Contact forces on a line: energy bounds for ABCD with masses 6 : 1 : 6 : 2

Particles on a continuous line, at zero total momentum, have H = Σpᵢ²/2mᵢ − Σgᵢⱼ δ(xᵢ − xⱼ), with ħ = 1, masses m_A = 6, m_B = 1, m_C = 6 and m_D = 2, and couplings g_AB = 4, g_AC = 3, g_AD = 3, g_BC = 2, g_BD = 2 and g_CD = 2. Bound the bottom E of the spectrum of ABCD, and test its stability.

Bounds given as decimals are rounded outwards (lower ones down, upper ones up), and decimal values of ε down. Percentages come from the printed numbers.

Pairs. If the kinetic energy is shared out as Σaᵢⱼpᵢⱼ², with pᵢⱼ conjugate to xᵢ − xⱼ, each attractive pair contributes at least −g²/4a. With μ the reduced mass, the naive a = 1/(6μ) drops the pairs' overall motion, and Hall and Post's a = (mᵢ + mⱼ)/(2μΣm) does not. Their optimized version also mixes spectators' momenta into each pᵢⱼ (particles are numbered alphabetically). Percentages are gaps to the best upper bound, relative to its size.
The attractive pairs AB, AC, AD, BC, BD and CD get a = (7/36, 1/18, 1/9, 7/36, 1/4, 1/9) and E ≥ −144/7 − 81/2 − 81/4 − 36/7 − 4 − 9 = −2785/28 (99%), or a = (49/180, 2/15, 8/45, 49/180, 3/20, 8/45) and E ≥ −720/49 − 135/8 − 405/32 − 180/49 − 20/3 − 45/8 ≥ −60.20 (20%). With p₁₂ = (p₁ − p₂)/2 + (11/29)p₃ + (41/116)p₄, p₁₃ = (p₁ − p₃)/2 + (3/34)p₂ + (1/17)p₄, p₁₄ = (p₁ − p₄)/2 + (9/35)p₂ + (2/7)p₃, p₂₃ = (p₂ − p₃)/2 − (41/122)p₁ − (39/122)p₄, p₂₄ = (p₂ − p₄)/2 − (23/152)p₁ − (3/19)p₃ and p₃₄ = (p₃ − p₄)/2 + (9/37)p₁ + (15/74)p₂, the shares can be a = (0.34260, 0.13893, 0.19759, 0.16919, 0.20513, 0.13822), rounded down, and E ≥ −57.28 (14%).

Orderings. Cut space into the orderings of the particles, and split each contact's g into shares y and y′ for the two orderings that meet there. In one ordering, give the particles numbers u that step up by y from left to right. Completing the squares |∂ᵢΨ + 2mᵢuᵢΨ|², with Σmu shifted to 0, absorbs those shares and leaves the energy ε = −2[Σmu² − (Σmu)²/Σm], so E ≥ min ε. One choice is y = g/2. Another is Barta's, 2mᵢuᵢ = −∂ᵢ ln ψ for ψ = exp(−Σκᵢⱼ|xᵢ − xⱼ|) with κ = μg, and then ε is ψ's local energy. Mirror images are counted together.
Here κ = 24/7 (AB), 9 (AC), 9/2 (AD), 12/7 (BC), 4/3 (BD) and 3 (CD).
ordering | ε for y = g/2 | 2mu from ψ | its ε
ABCD | −1132/15 | −237/14, 8/21, 54/7, 53/6 | −48.43
ABDC | −1492/15 | −237/14, 8/21, 17/6, 96/7 | −41.64
ACBD | −643/15 | −237/14, 30/7, 80/21, 53/6 | −52.18
ACDB | −107/3 | −237/14, 30/7, 37/6, 136/21 | −55.89
ADBC | −1123/15 | −237/14, 1/6, 64/21, 96/7 | −44.21
ADCB | −703/15 | −237/14, 1/6, 72/7, 136/21 | −53.68
BACD | −204/5 | −136/21, −141/14, 54/7, 53/6 | −53.89
BADC | −868/15 | −136/21, −141/14, 17/6, 96/7 | −47.11
BCAD | −583/15 | −136/21, −72/7, 111/14, 53/6 | −54.54
BDAC | −703/15 | −136/21, −37/6, −15/14, 96/7 | −46.25
CABD | −1063/15 | −96/7, 15/14, 80/21, 53/6 | −42.54
CBAD | −1297/15 | −96/7, −64/21, 111/14, 53/6 | −45.07
Halving is limited by ABDC, where u = (0, 2, 3, 4) and E ≥ −2[118 − 32²/15] = −1492/15 (99%). Barta's choice is limited by ACDB, and gives E ≥ −55.89 (12%).

Best shares. Maximizing min ε, with y + y′ ≥ g at each contact, is a convex problem, whose solution is rounded here. The last column compares its multipliers with the orderings' probabilities in the best one-term trial state, each rounded so that they add up to 1.
ordering | y | ε | probability
ABCD | 1.727, 0.442, 1.433 | −50.11 | 0.053 / 0.052
ABDC | 1.665, 0.585, 0.567 | −50.08 | 0.030 / 0.033
ACBD | 1.633, 1.558, 0.422 | −50.10 | 0.071 / 0.068
ACDB | 1.625, 1.2, 1.578 | −50.10 | 0.105 / 0.097
ADBC | 1.441, 1.415, −0.083 | −50.14 | 0.030 / 0.033
ADCB | 1.471, 0.8, 2.083 | −50.10 | 0.078 / 0.074
BACD | 2.273, 1.498, 1.407 | −50.11 | 0.151 / 0.144
BADC | 2.335, 1.528, 0.593 | −50.12 | 0.085 / 0.090
BCAD | 2.091, 1.502, 1.529 | −50.10 | 0.150 / 0.144
BDAC | 1.642, 1.472, 1.375 | −50.11 | 0.112 / 0.118
CABD | 1.367, 1.918, 0.358 | −50.11 | 0.077 / 0.083
CBAD | −0.091, 2.082, 1.559 | −50.09 | 0.058 / 0.064
So E ≥ −50.14, and with six decimals in y, E ≥ −50.100 (0.14%, 0.09 s).

Upper bounds. The state exp(−Σ c × gap between neighbours) is continuous if each rate c depends only on the two groups that the gap separates, and an ordering then has weight Π1/c, as does its mirror image.
Barta's ψ has c = 237/14 (A|BCD), 136/21 (B|ACD), 96/7 (C|ABD), 53/6 (D|ABC), 695/42 (AB|CD), 177/14 (AC|BD) and 352/21 (AD|BC), and the weighted mean of its unrounded ε gives E ≤ −49.90. Rates (17, 6.2, 14, 8.8, 17, 13, 17) give −49.924, and a sum of six such terms gives −50.030 (8.8 s).

Result. The same method bounds the fragments, whose energies are the break-up thresholds. For the whole cluster, −50.100 ≤ E ≤ −50.030. The thresholds obey E(ACD) ≥ −29.431, E(ABC) ≥ −27.140, E(ABD) ≥ −18.684 and E(BD) + E(AC) ≥ −14.834, and the rest are no lower than the last, so ABCD is stable by at least 20.